CO₄³⁷⁺ as a square pyramid: a lower bound from the local energy, built term by term

An electron moves around these fixed nuclei, with positions (x, y, z) in bohr:
  1: charge 6 at (0, 0, 0.127)
  2: charge 8 at (0.141, 0, −0.013)
  3: charge 8 at (0, 0.141, −0.013)
  4: charge 8 at (−0.141, 0, −0.013)
  5: charge 8 at (0, −0.141, −0.013)
E is the ground-state energy. In atomic units, without the constant repulsion between the nuclei, H = −∇²/2 + V, where V is the sum over the nuclei of −(charge)/(distance from the nucleus). Write Δ for ∇².
A variational calculation with many Gaussians gives E ≈ −198.7 (computed). The task is to prove a lower bound without a basis set.

Terms that are alike share a coefficient, and are written as sums:
  Σ is over all the nuclei
  Σ_A is over nucleus 1
  Σ_B is over nuclei 2, 3, 4 and 5
  Σ_K is over the pairs (1, 2), (1, 3), (1, 4) and (1, 5), 0.20 apart
  Σ_L is over the pairs (2, 3), (2, 5), (3, 4) and (4, 5), 0.20 apart
  Σ_M is over the pairs (2, 4) and (3, 5), 0.28 apart
  Σ_T is over the triples (1, 2, 3), (1, 2, 5), (1, 3, 4) and (1, 4, 5)
  Σ_U is over the triples (1, 2, 4) and (1, 3, 5)
Inside a sum, a, b and d are the electron's distances from the first, second and third nucleus. So |∇a| = 1 and Δa = 2/a, and c = ∇a·∇b is the cosine of the angle between the directions to the two nuclei. Also r² = x² + y² + z².

The local energy of φ = exp(−S) is
  W = Hφ/φ = V + ΔS/2 − |∇S|²/2.
For any state ψ, integration by parts gives ⟨ψ|H − W|ψ⟩ = ∫|∇ψ − ψ∇φ/φ|²/2 ≥ 0, so E ≥ inf W (Barta's inequality). Here S must be finite inside the region. It may have cusps, but no kink across a surface, which would add a delta function to W. W is concave in the coefficients of S, so optimizing them is a convex problem with one constraint for each configuration, and only a few constraints are active. Adding a multiple of f to S changes W at the rate Δf/2 − ∇S·∇f. It can raise the best bound by at most its coefficient times the sum of these rates, weighted by the active constraints' Lagrange multipliers. Limits are for ε → 0⁺. Where W diverges, the constraint is that its leading coefficient is not negative, and the rates are those of that coefficient. The rates use the printed coefficients. Multipliers and optimized values are only computed. The multipliers add up to 1, apart from those where W diverges, and negligible ones are left out. “Proved” means that W ≥ the bound was verified for all configurations by interval arithmetic on boxes, with 1/r as a coordinate far away, and with each pole bounded through its coefficient. Proved bounds are rounded down, and the gaps and their percentages come from the bounds and E as printed.

Start with S = α Σ_A(a) + β Σ_B(a), a product of orbitals on all the nuclei. W's poles at the nuclei must not be negative, so α ≥ 6 and β ≥ 8. But far away all the ∇a are parallel, so |∇S|² tends to at least 1444, and the best bound is only −722. S needs each cusp only near its own nucleus.

Each new term comes from a scan of simple ones, with additive constants sized from the variational calculation. Every candidate in turn is added, with all the coefficients roughly optimized, and one is picked by how close its bound comes to the computed E, with a penalty for a long formula. The other candidates shown are sampled afterwards, favouring those that gain, but leaving out any that beat it or nearly tie. Pairs of the candidates shown are tried too, though some may be skipped. A pair is kept only if it looks clearly better than those tried that include the term picked and have no tiny coefficient. The search also tries dropping a term that it added earlier, or changing any additive constant in it. These tries are reported only when they are adopted.

Round 1. About 180 candidates are tried for a term γf, including these:
  f = 1/Σ(1/(0.3 + a)), for which, with m for the sum, ∇m = Σ((−1/(0.3 + a)²)∇a), Δm = Σ(2/(0.3 + a)³ − 2/(a(0.3 + a)²)) and Δf = 2|∇m|²/m³ − Δm/m².
  f = Σ_A(a²/(0.3 + a)), Δf = Σ_A(6/(0.3 + a) − 6a/(0.3 + a)² + 2a²/(0.3 + a)³).
  f = z²/√(1/200 + r²), Δf = −7z²/((1/200 + r²)√(1/200 + r²)) + 3r²z²/((1/200 + r²)²√(1/200 + r²)) + 2/√(1/200 + r²).
  f = Σ_K(ab/(a + b)), Δf = Σ_K(2a/(b(a + b)) + 2b/(a(a + b)) + 2c/(a + b) − 2a(2 + c)/(a + b)² − 2b(2 + c)/(a + b)² + 4ab(1 + c)/(a + b)³).
  f = Σ_T(1/(a + b + d)).
  f = ln(Σ(1/(0.5 + a)⁴)), for which, with m for the sum, ∇m = Σ((−4/(0.5 + a)⁵)∇a), Δm = Σ(20/(0.5 + a)⁶ − 8/(a(0.5 + a)⁵)) and Δf = Δm/m − |∇m|²/m².
  f = ln(0.7 Σ_A(exp(−8a)) + Σ_B(exp(−8a))).
With all the coefficients optimized again:
  f | best γ | bound
  1/Σ(1/(0.3 + a)) | 110 | −212
  Σ_A(a²/(0.3 + a)) | −8.8 | −496
  z²/√(1/200 + r²) | no gain (meaning under about 1% of what is left to gain)
  Σ_K(ab/(a + b)) | 8.1 | −248
  Σ_T(1/(a + b + d)) | −0.15 | −488
  ln(Σ(1/(0.5 + a)⁴)) | −2.3 | −211
  ln(0.7 Σ_A(exp(−8a)) + Σ_B(exp(−8a))) | −1.6 | −204
Keep ln(0.7 Σ_A(exp(−8a)) + Σ_B(exp(−8a))), so that S = α Σ_A(a) + β Σ_B(a) + γ ln(0.7 Σ_A(exp(−8a)) + Σ_B(exp(−8a))).
With γ = −1.6, β = 0.83 and α = 0.75, E ≥ −204.2 is proved, which leaves a gap of 5.5 to the computed E.
At the optimum, the active constraints are:
  (1) (0, 0, 0.01), 0.12 from nucleus 1: multiplier 0.47
  (2) (0, 0.194, −0.023), 0.054 from nucleus 3: multiplier 0.39
  (3) (0, 0, 0.187), 0.060 from nucleus 1: multiplier 0.1
  (4) (0, 0, −0.08), 0.16 from nuclei 2, 3, 4 and 5: multiplier 0.04

Round 2. About 160 candidates are tried for a term δf, including these:
  f = Σ_U(ln(a + b + d)).
  f = Σ_L(ln(0.02 + (a − b)²)), Δf = Σ_L(4(a − b)/(a(0.02 + (a − b)²)) − 4(a − b)/(b(0.02 + (a − b)²)) + 4(1 − c)/(0.02 + (a − b)²) + 8(a − b)²(c − 1)/(0.02 + (a − b)²)²).
  f = Σ_U(1/(a + b + d)).
  f = √(0.05 + r²), Δf = 3/√(0.05 + r²) − r²/((0.05 + r²)√(0.05 + r²)).
With all the coefficients optimized again:
  f | rates at (1), (2), (3), (4) | weighted sum | best δ | bound
  Σ_U(ln(a + b + d)) | 106, −83.8, −75.9, −5.20 | 9.3 | 0.015 | −203.9
  Σ_L(ln(0.02 + (a − b)²)) | 390, −200, 130, 330 | 130 | 0.017 | −202.6
  Σ_U(1/(a + b + d)) | −260, 150, 180, 35 | −44 | −0.0038 | −203.9
  √(0.05 + r²) | 6.7, −5.9, −5.1, 3.2 | 0.47 | 7.6 | −201.6
Keep √(0.05 + r²), so that S = α Σ_A(a) + β Σ_B(a) + γ ln(0.7 Σ_A(exp(−8a)) + Σ_B(exp(−8a))) + δ√(0.05 + r²).
With δ = 7.5, γ = −1.84, β = −0.85 and α = −0.08, E ≥ −201.7 is proved, which leaves a gap of 3.0.
At the optimum, the active constraints are:
  (1) (0, 0, 0.02), 0.11 from nucleus 1: multiplier 0.52
  (2) (0, 0.177, −0.015), 0.036 from nucleus 3: multiplier 0.26
  (3) (0, 0, 0.28), 0.15 from nucleus 1: multiplier 0.22

Round 3. About 150 candidates are tried for a term ηf, including these:
  f = Σ_M(1/(0.02 + ab)), Δf = Σ_M(−2a/(b(0.02 + ab)²) − 2b/(a(0.02 + ab)²) − 2c/(0.02 + ab)² + 2a²/(0.02 + ab)³ + 2b²/(0.02 + ab)³ + 4abc/(0.02 + ab)³).
  f = ln(0.05 + r²), Δf = 6/(0.05 + r²) − 4r²/(0.05 + r²)².
  f = Σ_M(1/(0.05 + ab)), Δf = Σ_M(−2a/(b(0.05 + ab)²) − 2b/(a(0.05 + ab)²) − 2c/(0.05 + ab)² + 2a²/(0.05 + ab)³ + 2b²/(0.05 + ab)³ + 4abc/(0.05 + ab)³).
  f = Σ_K(ab/(0.1 + a + b)), Δf = Σ_K(2a/(b(0.1 + a + b)) + 2b/(a(0.1 + a + b)) + 2c/(0.1 + a + b) − 2a(2 + c)/(0.1 + a + b)² − 2b(2 + c)/(0.1 + a + b)² + 4ab(1 + c)/(0.1 + a + b)³).
  f = Σ_M(ln(a² + b²)), Δf = Σ_M(12/(a² + b²) − 4a²/(a² + b²)² − 4b²/(a² + b²)² − 8abc/(a² + b²)²).
With all the coefficients optimized again:
  f | rates at (1), (2), (3) | weighted sum | best η | bound
  Σ_M(1/(0.02 + ab)) | −1200, 400, 1200 | −260 | no gain
  ln(0.05 + r²) | 59, −39, −58 | 7.8 | 0.10 | −201.25
  Σ_M(1/(0.05 + ab)) | −420, −240, 770 | −110 | −0.0018 | −201.55
  Σ_K(ab/(0.1 + a + b)) | 8.8, −7.3, −23 | −2.4 | −0.57 | −200.23
  Σ_M(ln(a² + b²)) | 280, −140, −160 | 74 | 0.0090 | −201.34
Keep Σ_K(ab/(0.1 + a + b)), so that S = α Σ_A(a) + β Σ_B(a) + γ ln(0.7 Σ_A(exp(−8a)) + Σ_B(exp(−8a))) + δ√(0.05 + r²) + η Σ_K(ab/(0.1 + a + b)).
With η = −0.6, δ = 7.3, γ = −1.91, β = −0.82 and α = 0.55, E ≥ −200.3 is proved, which leaves a gap of 1.6.
At the optimum, the active constraints are:
  (1) (0.03, 0.03, −0.01), 0.12 from nuclei 2 and 3: multiplier 0.53
  (2) (0, 0, 0.24), 0.11 from nucleus 1: multiplier 0.33
  (3) (0.17, 0, −0.02), 0.030 from nucleus 2: multiplier 0.14
  (4) (ε, 0, 0.127), on nucleus 1: εW → α − 3.69γ + 2.66η − 6 (to three digits), multiplier 1.2

Round 4. About 120 candidates are tried for a term ζf, including these:
  f = Σ_T(abd/(a + b + d)²).
  f = Σ_L(ln(0.02 + (a − b)²)).
  f = Σ_A(√(0.05 + a²)), Δf = Σ_A(3/√(0.05 + a²) − a²/((0.05 + a²)√(0.05 + a²))).
  f = Σ_M(ln(0.05 + (a − b)²)), Δf = Σ_M(4(a − b)/(a(0.05 + (a − b)²)) − 4(a − b)/(b(0.05 + (a − b)²)) + 4(1 − c)/(0.05 + (a − b)²) + 8(a − b)²(c − 1)/(0.05 + (a − b)²)²).
  f = ln(0.03 Σ_A(exp(−15a)) + Σ_B(exp(−15a))).
  f = ln(Σ(1/(0.3 + a)⁴)), for which, with m for the sum, ∇m = Σ((−4/(0.3 + a)⁵)∇a), Δm = Σ(20/(0.3 + a)⁶ − 8/(a(0.3 + a)⁵)) and Δf = Δm/m − |∇m|²/m².
With all the coefficients optimized again:
  f | rates at (1), (2), (3), (4) | weighted sum | best ζ | bound
  Σ_T(abd/(a + b + d)²) | −0.0841, −5.06, 3.44, 1.00 | −0.033 | no gain
  Σ_L(ln(0.02 + (a − b)²)) | 280, 95, −390, 0 | 130 | 0.010 | −199.87
  Σ_A(√(0.05 + a²)) | 3.7, −1.6, −5.5, 0 | 0.66 | 0.11 | −200.20
  Σ_M(ln(0.05 + (a − b)²)) | 100, 38, −98, 0 | 52 | 0.0017 | −200.17
  ln(0.03 Σ_A(exp(−15a)) + Σ_B(exp(−15a))) | −9.4, 180, −230, −1.9 | 20 | 0.052 | −199.79
  ln(Σ(1/(0.3 + a)⁴)) | −14, 83, −100, −8.7 | −4.5 | −0.012 | −200.21
Keep ln(0.03 Σ_A(exp(−15a)) + Σ_B(exp(−15a))), so that S = α Σ_A(a) + β Σ_B(a) + γ ln(0.7 Σ_A(exp(−8a)) + Σ_B(exp(−8a))) + δ√(0.05 + r²) + η Σ_K(ab/(0.1 + a + b)) + ζ ln(0.03 Σ_A(exp(−15a)) + Σ_B(exp(−15a))).
With ζ = 0.05, η = −0.84, δ = 7.4, γ = −2.102, β = −0.93 and α = 0.57, E ≥ −199.84 is proved, which leaves a gap of 1.1.
At the optimum, the active constraints are:
  (1) (0.05, 0.14, 0.12), 0.14 from nucleus 3: multiplier 0.51
  (2) (0.051, 0.032, −0.015), 0.096 from nucleus 2: multiplier 0.42
  (3) (0, 0.158, −0.02), 0.018 from nucleus 3: multiplier 0.07
  (4) (ε, 0, 0.127), on nucleus 1: εW → α − 3.69γ + 2.66η − 1.93ζ − 6 (to three digits), multiplier 0.53

Round 5. About 120 candidates are tried for a term κf, including these:
  f = Σ_K(1/(a + b)), Δf = Σ_K(−2/(a(a + b)²) − 2/(b(a + b)²) + 4(1 + c)/(a + b)³).
  f = Σ_A(ln(0.005 + a²)), Δf = Σ_A(6/(0.005 + a²) − 4a²/(0.005 + a²)²).
  f = Σ_K(ln(0.005 + ab)), Δf = Σ_K(2a/(b(0.005 + ab)) + 2b/(a(0.005 + ab)) + 2c/(0.005 + ab) − a²/(0.005 + ab)² − b²/(0.005 + ab)² − 2abc/(0.005 + ab)²).
  f = Σ_A(ln(0.3 + a)), Δf = Σ_A(2/(a(0.3 + a)) − 1/(0.3 + a)²).
  f = ln(Σ(1/(0.05 + a))), for which, with m for the sum, ∇m = Σ((−1/(0.05 + a)²)∇a), Δm = Σ(2/(0.05 + a)³ − 2/(a(0.05 + a)²)) and Δf = Δm/m − |∇m|²/m².
With all the coefficients optimized again:
  f | rates at (1), (2), (3), (4) | weighted sum | best κ | bound
  Σ_K(1/(a + b)) | 460, −180, 73, −100 | 110 | 0.0010 | −199.72
  Σ_A(ln(0.005 + a²)) | −51, 12, −88, 0 | −27 | −0.019 | −199.34
  Σ_K(ln(0.005 + ab)) | −240, 120, 470, 160 | 46 | 0.0019 | −199.74
  Σ_A(ln(0.3 + a)) | −8.2, 4.7, −19, 3.3 | −1.8 | −0.11 | −199.68
  ln(Σ(1/(0.05 + a))) | 31, −10, −210, −11 | −8.9 | −0.024 | −199.73
Keep Σ_A(ln(0.005 + a²)), so that S = α Σ_A(a) + β Σ_B(a) + γ ln(0.7 Σ_A(exp(−8a)) + Σ_B(exp(−8a))) + δ√(0.05 + r²) + η Σ_K(ab/(0.1 + a + b)) + ζ ln(0.03 Σ_A(exp(−15a)) + Σ_B(exp(−15a))) + κ Σ_A(ln(0.005 + a²)).
With κ = −0.02, ζ = 0.06, η = −0.99, δ = 7.3, γ = −2.148, β = −0.917 and α = 0.853, E ≥ −199.38 is proved, which leaves a gap of 0.68.
At the optimum, the active constraints are:
  (1) (0.059, 0, −0.027), 0.083 from nucleus 2: multiplier 0.39
  (2) (0.2, 0, 0.13), 0.15 from nucleus 2: multiplier 0.29
  (3) (0.17, 0, −0.027), 0.032 from nucleus 2: multiplier 0.13
  (4) (0.03, 0.03, 0.1), 0.050 from nucleus 1: multiplier 0.1
  (5) (0.073, 0.049, 0.085), 0.097 from nucleus 1: multiplier 0.09

Round 6. About 110 candidates are tried for a term νf, including these:
  f = Σ_M(ln(0.05 + (a − b)²)).
  f = z/(0.02 + r²), Δf = 8r²z/(0.02 + r²)³ − 10z/(0.02 + r²)².
  f = Σ_L(ln(0.05 + (a − b)²)), Δf = Σ_L(4(a − b)/(a(0.05 + (a − b)²)) − 4(a − b)/(b(0.05 + (a − b)²)) + 4(1 − c)/(0.05 + (a − b)²) + 8(a − b)²(c − 1)/(0.05 + (a − b)²)²).
One more from the sample is left out, because its weighted sum of rates is unreliable.
With all the coefficients optimized again:
  f | rates at (1), (2), (3), (4), (5) | weighted sum | best ν | bound
  Σ_M(ln(0.05 + (a − b)²)) | 70, −2.4, −87, 61, 7.3 | 22 | 0.0063 | −199.27
  z/(0.02 + r²) | 340, −11, 77, −360, −250 | 81 | 0.0026 | −199.19
  Σ_L(ln(0.05 + (a − b)²)) | 82, −19, −210, 68, 29 | 8.6 | 0.012 | −199.29
Keep z/(0.02 + r²), so that S = α Σ_A(a) + β Σ_B(a) + γ ln(0.7 Σ_A(exp(−8a)) + Σ_B(exp(−8a))) + δ√(0.05 + r²) + η Σ_K(ab/(0.1 + a + b)) + ζ ln(0.03 Σ_A(exp(−15a)) + Σ_B(exp(−15a))) + κ Σ_A(ln(0.005 + a²)) + νz/(0.02 + r²).
With ν = 0.0026, κ = −0.02, ζ = 0.06, η = −1.11, δ = 7.2, γ = −2.169, β = −0.933 and α = 1.079, E ≥ −199.22 is proved, which leaves a gap of 0.52.

In all, S = 1.079 Σ_A(a) − 0.933 Σ_B(a) − 2.169 ln(0.7 Σ_A(exp(−8a)) + Σ_B(exp(−8a))) + 7.2√(0.05 + r²) − 1.11 Σ_K(ab/(0.1 + a + b)) + 0.06 ln(0.03 Σ_A(exp(−15a)) + Σ_B(exp(−15a))) − 0.02 Σ_A(ln(0.005 + a²)) + 0.0026z/(0.02 + r²)
gives E ≥ −199.22. The gap is 0.26% of the binding energy, −E.